A ground-state bootstrap for a spin-½ chain with XXZ, ZXX, YZY and Z terms

Each site n ∈ ℤ has a spin ½, with Pauli matrices Xₙ, Yₙ, Zₙ, and

H = Σₙ [XₙXₙ₊₁Zₙ₊₂ + ZₙXₙ₊₁Xₙ₊₂ − 0.75 YₙZₙ₊₁Yₙ₊₂ − 2 Zₙ].

Without a trial state, bound ⟨ZₙXₙ₊₁Xₙ₊₂⟩ and the energy per site, e, in every translation-invariant ground state.

Bounds are rounded outwards (lower ones down, upper ones up). Widths and percentages come from the printed bounds.

A ground state is stationary and no local operator A can lower its energy, so ⟨[H, A]⟩ = 0 and ⟨A†[H, A]⟩ ≥ 0. Here

[H, Xₙ] = 2i(−2Yₙ + Xₙ₋₂Xₙ₋₁Yₙ + 0.75Yₙ₋₂Zₙ₋₁Zₙ − 0.75Yₙ₋₁YₙYₙ₊₁ + YₙXₙ₊₁Xₙ₊₂ + 0.75ZₙZₙ₊₁Yₙ₊₂),
[H, Yₙ] = 2i(2Xₙ − Xₙ₋₂Xₙ₋₁Xₙ + Zₙ₋₂Xₙ₋₁Zₙ + Xₙ₋₁ZₙZₙ₊₁ + 0.75Yₙ₋₁XₙYₙ₊₁ + Zₙ₋₁ZₙXₙ₊₁ − XₙXₙ₊₁Xₙ₊₂ + ZₙXₙ₊₁Zₙ₊₂),
[H, Zₙ] = 2i(−0.75Yₙ₋₂Zₙ₋₁Xₙ − Zₙ₋₂Xₙ₋₁Yₙ − Xₙ₋₁YₙZₙ₊₁ − Zₙ₋₁YₙXₙ₊₁ − 0.75XₙZₙ₊₁Yₙ₊₂ − YₙXₙ₊₁Zₙ₊₂).

A semidefinite program over locally translation-invariant density matrices on four spins gives only ⟨ZₙXₙ₊₁Xₙ₊₂⟩ ≤ 0.708. Each line adds one equation, or the real part of one inequality, rescaled and with its strings translated to the origin. It was picked for its gain and brevity, from up to 12 violated ones tried at that step. Its value at the previous optimum and the program's new bound follow.
- A = Z₁X₂ + iZ₁Y₂: ⟨8Z₁ + 4X₁X₂ − 4X₁X₂Z₃ + 6Y₁Z₂Y₃ − 12Z₁X₂X₃ − 3Y₁Z₂Y₃Z₄ + 4Z₁X₂X₃Z₄⟩ ≥ 8 (was −8.49), and now ⟨ZₙXₙ₊₁Xₙ₊₂⟩ ≤ 0.085.
- A = Y₁X₂: ⟨8X₁X₂ − 11Y₁Y₂ + 4Z₁Z₂ − 4X₁X₃ + 4Z₁Z₃ − 4X₁X₂X₃X₄ + 4Y₁Y₂X₃X₄ + 3Y₁Z₂Z₃Y₄ + 4Z₁X₂Z₃X₄⟩ = 0 (was 7.41), and now ⟨ZₙXₙ₊₁Xₙ₊₂⟩ ≤ 0.062.
- A = Y₂ − iZ₁X₂ + 2Z₁Y₂: ⟨8Z₁ + 8Z₁Z₂ − 8X₁X₂Z₃ − 2Y₁Y₂Z₃ + 6Y₁Z₂Y₃ − 18Z₁X₂X₃ − 2Z₁Y₂Y₃ + 2Z₁X₃X₄ − 3Y₁Z₂Y₃Z₄ − 4Z₁Z₂X₃X₄⟩ ≥ 8 (was 3.13), and now ⟨ZₙXₙ₊₁Xₙ₊₂⟩ ≤ 0.041.
- A = X₁Y₂: ⟨8X₁X₂ − 11Y₁Y₂ + 4Z₁Z₂ − 4X₁X₃ + 4Z₁Z₃ − 4X₁X₂X₃X₄ + 4X₁X₂Y₃Y₄ + 4X₁Z₂X₃Z₄ + 3Y₁Z₂Z₃Y₄⟩ = 0 (was 0.77), and now ⟨ZₙXₙ₊₁Xₙ₊₂⟩ ≤ 0.038.

Starting afresh from e ≤ 2.562:
- A = Y₁X₂ + 3iY₁Y₂: ⟨80Z₁ + 12X₁X₂ − 24Z₁Z₂ − 9Y₁Y₃ − 40X₁X₂Z₃ + 30Y₁Z₂Y₃ − 44Z₁X₂X₃ + 12X₁X₂Z₃Z₄ + 12Z₁X₂X₃Z₄⟩ ≥ 24 (was −138.09), and now e ≤ 0.053.
- A = X₁ + 2iY₁ + 2iY₁Z₂: ⟨40Z₁ + 64Z₁Z₂ − 12Y₁Y₃ − 100X₁X₂Z₃ + 33Y₁Z₂Y₃ − 68Z₁X₂X₃ + 16X₁X₂Z₄ − 32X₁X₂Z₃Z₄ − 32Z₁X₂X₃Z₄⟩ ≥ 32 (was −75.40), and now e ≤ −0.131.
- A = X₁ + 2X₂ − iZ₁Y₂: ⟨40Z₁ − 12X₁X₂Z₃ + 4X₁Z₂X₃ + 6Y₁Y₂Z₃ + 24Y₁Z₂Y₃ − 16Z₁X₂X₃ + 6Z₁Y₂Y₃ − 3Y₁Z₂Y₄ − 8Z₁X₃X₄⟩ ≥ 0 (was −9.57), and now e ≤ −0.158.
The short conditions tried left ⟨ZₙXₙ₊₁Xₙ₊₂⟩ ≥ −0.708 almost or wholly unchanged.

The state may be averaged over complex conjugation and over the Pauli strings that commute with H, which settles many equations. With the remaining ones that fit the window (for single strings A within it), and the inequalities of all A on k adjacent spins, the bounds are as follows. Widths are those of e, relative to the estimate |e| ≈ 2.41112 from the trial state below.

spins | k | equations | ⟨ZₙXₙ₊₁Xₙ₊₂⟩ | e | width / |e| | time
3 | 1 | 0 | −1 to 0.546 | −2.917 to 0.430 | 139% | 0.05 s
4 | 2 | 2 | −0.675 to −0.085 | −2.562 to −0.670 | 78% | 0.1 s
5 | 3 | 10 | −0.426 to −0.266 | −2.427 to −2.141 | 12% | 0.7 s
6 | 3 | 44 | −0.375 to −0.276 | −2.427 to −2.215 | 8.8% | 7 s

A matrix-product state of bond dimension 32 has ⟨ZₙXₙ₊₁Xₙ₊₂⟩ = −0.3018 and proves e ≤ −2.41112. On six spins:

conditions | ⟨ZₙXₙ₊₁Xₙ₊₂⟩
equations only | −0.535 to 0.535
equations, k = 1 | −0.446 to 0.061
equations, k = 2 | −0.430 to −0.189
equations, k = 3 | −0.375 to −0.276
e ≤ −2.41112 only | −0.360 to −0.249
equations, k = 3, e ≤ −2.41112 | −0.319 to −0.299

On six spins positivity alone gives e ≥ −2.427, and commutators add nothing to these digits. Without a trial state, the best bounds are −0.375 ≤ ⟨ZₙXₙ₊₁Xₙ₊₂⟩ ≤ −0.276 and −2.427 ≤ e ≤ −2.215. They come from the first table's row for six spins. The programs' certificates are not printed.